NO¹⁴⁺ at a bond length of 1, 5dσ state: a lower bound for an excited state, by cutting at its nodes

An electron moves around two fixed nuclei on the z axis: A, of charge 8, at z = −0.5, and B, of charge 7, at z = 0.5. Its distances are a from A and b from B. In atomic units, without the constant Coulomb energy between A and B,
  H = −∇²/2 + V, with V = −8/a − 7/b.
Use the prolate spheroidal coordinates λ = a + b and μ = a − b, and let p = λ² − μ², so that λ ≥ 1, −1 ≤ μ ≤ 1 and V = 2μ/p − 30λ/p. The eigenfunctions with angular momentum 0 about the axis can be taken to be a function of λ times a function of μ. E is the energy of the one with two nodes in λ and two nodes in μ, named here by its united-atom limit. Numerically, E ≈ −5.20170 (computed). The task is to prove E ≥ −5.22 without a basis set.

On functions of λ and μ, 0.5p(H + 5.22) acts as the sum of
  L = −(λ² − 1)∂²/∂λ² − 2λ∂/∂λ + 2.61λ² − 15λ and
  M = −(1 − μ²)∂²/∂μ² + 2μ∂/∂μ + μ − 2.61μ².
Let F be L's eigenvalue with two nodes, and G be M's with two nodes. If −5.22 is replaced by a higher energy, F + G falls, because p > 0, and it vanishes at E. So the claim is that F + G ≥ 0. Numerically F ≈ −4.6544 and G ≈ 4.7189, so the two lower bounds can afford to lose 0.0645 between them.

To bound an eigenvalue with n nodes, cut the range at any n points. Vanishing there is n conditions, so by the min–max principle the eigenvalue is at least the lowest of the pieces' own lowest eigenvalues, for functions that vanish at the cuts. Nothing is lost if the cuts are at the true nodes. By Barta's inequality, a piece's lowest eigenvalue is at least the infimum of w = Lφ/φ, or Mφ/φ, for any smooth φ that is positive inside it. Take φ to be exp(−S) times a factor that vanishes at the cuts, with separate coefficients in S on each piece. Each round works on one variable, and first tries moving its cuts, if any are free to move. If there are none, or that wins back too little of the loss, it adds a term instead. The terms to try are drawn at random from a short list, with some constants sized from the computed mean of λ on its outermost piece. They are judged by the total over the pieces, since moving the cuts can share out a gain. Optimized values are only computed. The losses come from the printed numbers, as does the final percentage, which is rounded up.

A hydrogen-like 5d orbital with this energy has its radial nodes at r ≈ 0.674 and 1.49. At that distance from the axis in the midplane, λ = √(1 + 4r²), so first cut at λ = 1.7 and 3.1.
On 1 ≤ λ ≤ 1.7, with φ = (1.7 − λ) exp(−αλ),
  w = −α²(λ² − 1) + (2α − 15)λ + 2.61λ² − 2α(λ² − 1)/(1.7 − λ) + 2λ/(1.7 − λ).
The best choice is α ≈ 0.447, for which inf w ≈ −9.2.
On 1.7 ≤ λ ≤ 3.1, with φ = (3.1 − λ)(λ − 1.7) exp(−αλ),
  w = −α²(λ² − 1) + (2α − 15)λ + 2.61λ² − (2 + 9.6λ − 6λ²)/((3.1 − λ)(λ − 1.7)) + 2α(4.8 − 2λ)(λ² − 1)/((3.1 − λ)(λ − 1.7)).
The best choice is α ≈ 0.825, for which inf w ≈ −0.9.
On λ ≥ 3.1, with φ = (λ − 3.1) exp(−αλ),
  w = −α²(λ² − 1) + (2α − 15)λ + 2.61λ² + 2α(λ² − 1)/(λ − 3.1) − 2λ/(λ − 3.1).
The best choice is α ≈ 0.924, for which inf w ≈ −3.8.

First cut μ at the nodes of the united atom's spherical harmonic, μ = −0.58 and 0.58. With only μ in S, some piece has no bound (computed), so include μ² too.
On −1 ≤ μ ≤ −0.58, with φ = (−0.58 − μ) exp(−αμ − βμ²),
  w = 2β(1 − μ²) + (1 − 2α)μ − (4β + 2.61)μ² − 2α(1 − μ²)/(−0.58 − μ) − 2μ/(−0.58 − μ) − 4βμ(1 − μ²)/(−0.58 − μ) − (1 − μ²)(α + 2βμ)².
The best choice is α ≈ 0.786 and β ≈ −0.065, for which inf w ≈ 2.98.
On −0.58 ≤ μ ≤ 0.58, with φ = (0.58 + μ)(0.58 − μ) exp(−αμ − βμ²),
  w = 2β(1 − μ²) + (1 − 2α)μ − (4β + 2.61)μ² − (6μ² − 2)/((0.58 + μ)(0.58 − μ)) − 4αμ(1 − μ²)/((0.58 + μ)(0.58 − μ)) − 8βμ²(1 − μ²)/((0.58 + μ)(0.58 − μ)) − (1 − μ²)(α + 2βμ)².
The best choice is α ≈ 0.0649 and β ≈ −0.0840, for which inf w ≈ 5.76.
On 0.58 ≤ μ ≤ 1, with φ = (μ − 0.58) exp(−αμ − βμ²),
  w = 2β(1 − μ²) + (1 − 2α)μ − (4β + 2.61)μ² + 2α(1 − μ²)/(μ − 0.58) + 2μ/(μ − 0.58) + 4βμ(1 − μ²)/(μ − 0.58) − (1 − μ²)(α + 2βμ)².
The best choice is α ≈ −0.858 and β ≈ 0.020, for which inf w ≈ 4.79.

Round 1. The bounds lose 4.5 on F and 1.7 on G, so work on F. The lowest piece is 1 ≤ λ ≤ 1.7. A piece's level rises as it shrinks, so adjust the cuts numerically, towards equal bounds. Rounded, the new cuts are at λ = 1.43 and 2.92, and inf w on the pieces is −5.95, −6.03 and −6.04.

Round 2. The bounds lose 1.4 on F and 1.7 on G, so work on G. The lowest piece is −1 ≤ μ ≤ −0.58. A piece's level rises as it shrinks, so adjust the cuts numerically, towards equal bounds. Rounded, the new cuts are at μ = −0.6685 and 0.575, and inf w on the pieces is 4.7113, 4.7106 and 4.7111.

Round 3. The bounds lose 1.4 on F and 0.0083 on G, so work on F. An attempt to move the cuts gains little. The piece whose bound is furthest below its own computed level is λ ≥ 2.92, where the best S is about 0.93λ, for which w is 88.2, 3.1, −5.9, 3.0 and 64.8 at λ = 3, 3.4, 4.2, 6.1 and 9.9. Try another term in S:
  term | inf w on each piece
  1/λ | −5.76, −5.41, −2.61
  λ² | −5.74, −5.50, −6.04
  ln(1 + λ) | −5.74, −5.34, −3.75
On the unbounded piece, λ² or λ³ would send w to −∞, so neither is ever used there, and the last entry in such a row is just the old bound.
Keep 1/λ, which has the highest total, so that S = αλ + β/λ.

Round 4. The bounds lose 1.1 on F and 0.0083 on G, so work on F. The lowest piece is 1 ≤ λ ≤ 1.43. A piece's level rises as it shrinks, so adjust the cuts numerically, towards equal bounds. Rounded, the new cuts are at λ = 1.381 and 2.767, and inf w on the pieces is −4.800, −4.782 and −4.791.

Round 5. The bounds lose 0.15 on F and 0.0083 on G, so work on F. An attempt to move the cuts gains little. The piece whose bound is furthest below its own computed level is λ ≥ 2.767, where the best S is about 1.3042λ + 6.8/λ, for which w is −4.76, −4.59, −4.71, −3.55 and 15.18 at λ = 2.8, 3.2, 4, 6 and 9.8. Try another term in S:
  term | inf w on each piece
  ln(λ) | −4.772, −4.595, −4.598
  λ³ | −4.770, −4.637, −4.791
  1/(5 + λ) | −4.771, −4.598, −4.595
  ln(1 + λ) | −4.771, −4.592, −4.596
  1/(1 + λ) | −4.772, −4.599, −4.619
Keep ln(1 + λ), which has the highest total, so that S = αλ + β/λ + γ ln(1 + λ).

Round 6. The bounds lose 0.12 on F and 0.0083 on G, so work on F. The lowest piece is 1 ≤ λ ≤ 1.381. A piece's level rises as it shrinks, so adjust the cuts numerically, towards equal bounds. Rounded, the new cuts are at λ = 1.3763 and 2.7616, and inf w on the pieces is −4.6672, −4.6669 and −4.6669.

The bounds are now about −4.6672 and 4.7106, whose sum is safely positive. So it is enough to prove F ≥ −4.69 and G ≥ 4.69. On each piece, try subsets of the terms, and keep the fewest that leave room for rounding. Round their coefficients one at a time, optimizing the rest again. With these rounded coefficients, each piece's inequality is one for a polynomial on an interval, and is proved by Bernstein subdivision:
  1 ≤ λ ≤ 1.3763: φ = (1.3763 − λ) exp(−S) with S = 3.198λ − 4 ln(1 + λ) gives w ≥ −4.69
  1.3763 ≤ λ ≤ 2.7616: φ = (2.7616 − λ)(λ − 1.3763) exp(−S) with S = 1.65λ + 0.06/λ − 1.9 ln(1 + λ) gives w ≥ −4.69
  λ ≥ 2.7616: φ = (λ − 2.7616) exp(−S) with S = 1.56λ + 4.4/λ − 2 ln(1 + λ) gives w ≥ −4.69
  −1 ≤ μ ≤ −0.6685: φ = (−0.6685 − μ) exp(−S) with S = 1.26μ + 0.06μ² gives w ≥ 4.69
  −0.6685 ≤ μ ≤ 0.575: φ = (0.6685 + μ)(0.575 − μ) exp(−S) with S = 0.16μ − 0.19μ² gives w ≥ 4.69
  0.575 ≤ μ ≤ 1: φ = (μ − 0.575) exp(−S) with S = −0.8μ gives w ≥ 4.69
Hence F + G ≥ 0, and E ≥ −5.22, which is within 0.36% of the computed E.